Pair binding on an eight-site piece of the square lattice in the repulsive Hubbard model, over a range of U

The sites, with one orbital each, lie on a square grid:

 1   2   3
 4   5   6
 7   8

The 10 nearest-neighbour bonds are 1–2–3, 4–5–6, 7–8, 1–4, 2–5, 3–6, 4–7 and 5–8. The Hamiltonian is H = −t Σ hᵢⱼ + U Σ nᵢ↑nᵢ↓, where hᵢⱼ = Σσ (c†ᵢσ cⱼσ + h.c.) hops along a bond. Here t = 1, so energies are in units of t.

E(N) is the lowest energy of this finite model with N electrons, and Δ = E(8) + E(6) − 2E(7) is negative when a pair binds. What is its sign throughout 4 ≤ U ≤ 12?

Lower bounds are rounded down, intervals where Δ's sign is proved are rounded inwards, and those that contain a change of sign outwards. Percentages come from the printed intervals.

The one-electron levels are ±2.676, ±1.414, ±0.915 and 0 (twice), so seven free electrons leave an open shell, with one in the two orbitals at 0. Values on a grid prove nothing in between, but each E is a minimum of functions linear in U, and so is concave. It therefore lies above the chord through any two lower bounds, between their points, and below the straight line ⟨H(U)⟩ of any one trial state, whose slope is that state's number of doubly occupied sites. The lower bounds below come from verified Cholesky factorizations (the numbers of multiplets are 3136 for N = 6, 3920 for N = 7 and 4900 for N = 8; 93 s in all), and the lines from the lowest state at each point, rounded upwards.

U | E(6) ≥ | line above E(6) | E(7) ≥ | line above E(7) | E(8) ≥ | line above E(8)
4 | −6.9764 | −8.7898 + 0.4534U | −5.9626 | −8.4243 + 0.6155U | −4.9895 | −8.0228 + 0.7584U
4.5 | −6.7630 | −8.5681 + 0.4012U | −5.6734 | −8.1168 + 0.5431U | −4.6327 | −7.6517 + 0.671U
5 | −6.5741 | −8.3519 + 0.3556U | −5.4181 | −7.8153 + 0.4795U | −4.3167 | −7.2907 + 0.5949U
6 | −6.2573 | −7.9469 + 0.2817U | −4.9928 | −7.2494 + 0.3762U | −3.7862 | −6.6186 + 0.4721U
7 | −6.0048 | −7.5868 + 0.2261U | −4.6644 | −6.6756 + 0.2874U | −3.3621 | −6.0254 + 0.3805U
7.6 | −5.8774 | −7.3931 + 0.1995U | −4.5028 | −6.4209 + 0.2524U | −3.1473 | −5.7072 + 0.3369U
8 | −5.8007 | −7.2728 + 0.1841U | −4.4059 | −6.2638 + 0.2323U | −3.0177 | −5.5098 + 0.3116U
8.5 | −5.7131 | −7.132 + 0.167U | −4.2955 | −6.0805 + 0.2101U | −2.8691 | −5.2786 + 0.2835U
9 | −5.6334 | −7.001 + 0.152U | −4.1954 | −5.9109 + 0.1907U | −2.7337 | −5.0633 + 0.2589U
10 | −5.4944 | −6.7658 + 0.1272U | −4.0215 | −5.6079 + 0.1587U | −2.4961 | −4.6758 + 0.218U
12 | −5.2777 | −6.3838 + 0.0922U | −3.7524 | −5.1193 + 0.114U | −2.1225 | −4.0418 + 0.16U

The lines above E(7) from U = 10 and 12 meet at U ≈ 10.931, at a height of −3.8732. The rival chord, under the mean of E(6) and E(8), is at −3.8579 there and clears both ends too, so Δ > 0 on that whole interval. Between U = 8 and 8.5, the chord under E(7) minus the line −6.3913 + 0.24785U above the mean of E(6) and E(8) goes from 0.0026 to −0.010925, which gives Δ < 0 from 8 up to 8.09. Between U = 8.5 and 8, the chord under the mean of E(6) and E(8) minus the line −6.0805 + 0.2101U above E(7) goes from 0.00355 to −0.0095, which gives Δ > 0 from 8.5 down to 8.37. The points were chosen one at a time, each near the middle of a long stretch that was still open. Using every interval's chords and the lines from its two ends, they decide this much:

point added | proved | share of the range left open
4 and 12 | Δ < 0 on (4, 4.06); Δ > 0 on (11.71, 12) | 96%
8 | Δ < 0 on (4, 4.09) and (7.99, 8.03); Δ > 0 on (11.2, 12) | 88%
6 | Δ < 0 on (4, 4.16), (5.74, 6.34) and (7.95, 8.03); Δ > 0 on (11.2, 12) | 80%
10 | Δ < 0 on (4, 4.16), (5.74, 6.34) and (7.95, 8.04); Δ > 0 on (9.47, 12) | 58%
7 | Δ < 0 on (4, 4.16), (5.74, 7.41) and (7.76, 8.04); Δ > 0 on (9.47, 12) | 42%
5 | Δ < 0 on (4, 4.32), (4.62, 7.41) and (7.76, 8.04); Δ > 0 on (9.47, 12) | 26%
9 | Δ < 0 on (4, 4.32), (4.62, 7.41) and (7.76, 8.06); Δ > 0 on (8.69, 12) | 16%
8.5 | Δ < 0 on (4, 4.32), (4.62, 7.41) and (7.76, 8.09); Δ > 0 on (8.37, 12) | 12%
7.6 | Δ < 0 on (4, 4.32) and (4.62, 8.09); Δ > 0 on (8.37, 12) | 7.3%
4.5 | Δ < 0 on (4, 8.09); Δ > 0 on (8.37, 12) | 3.5%

Δ changes sign somewhere in 8.09 ≤ U ≤ 8.37. Repulsion alone thus binds a pair here: at U = 6, two copies of the cluster gain at least 0.0571 (in units of t) by holding 6 and 8 electrons instead of 7 each.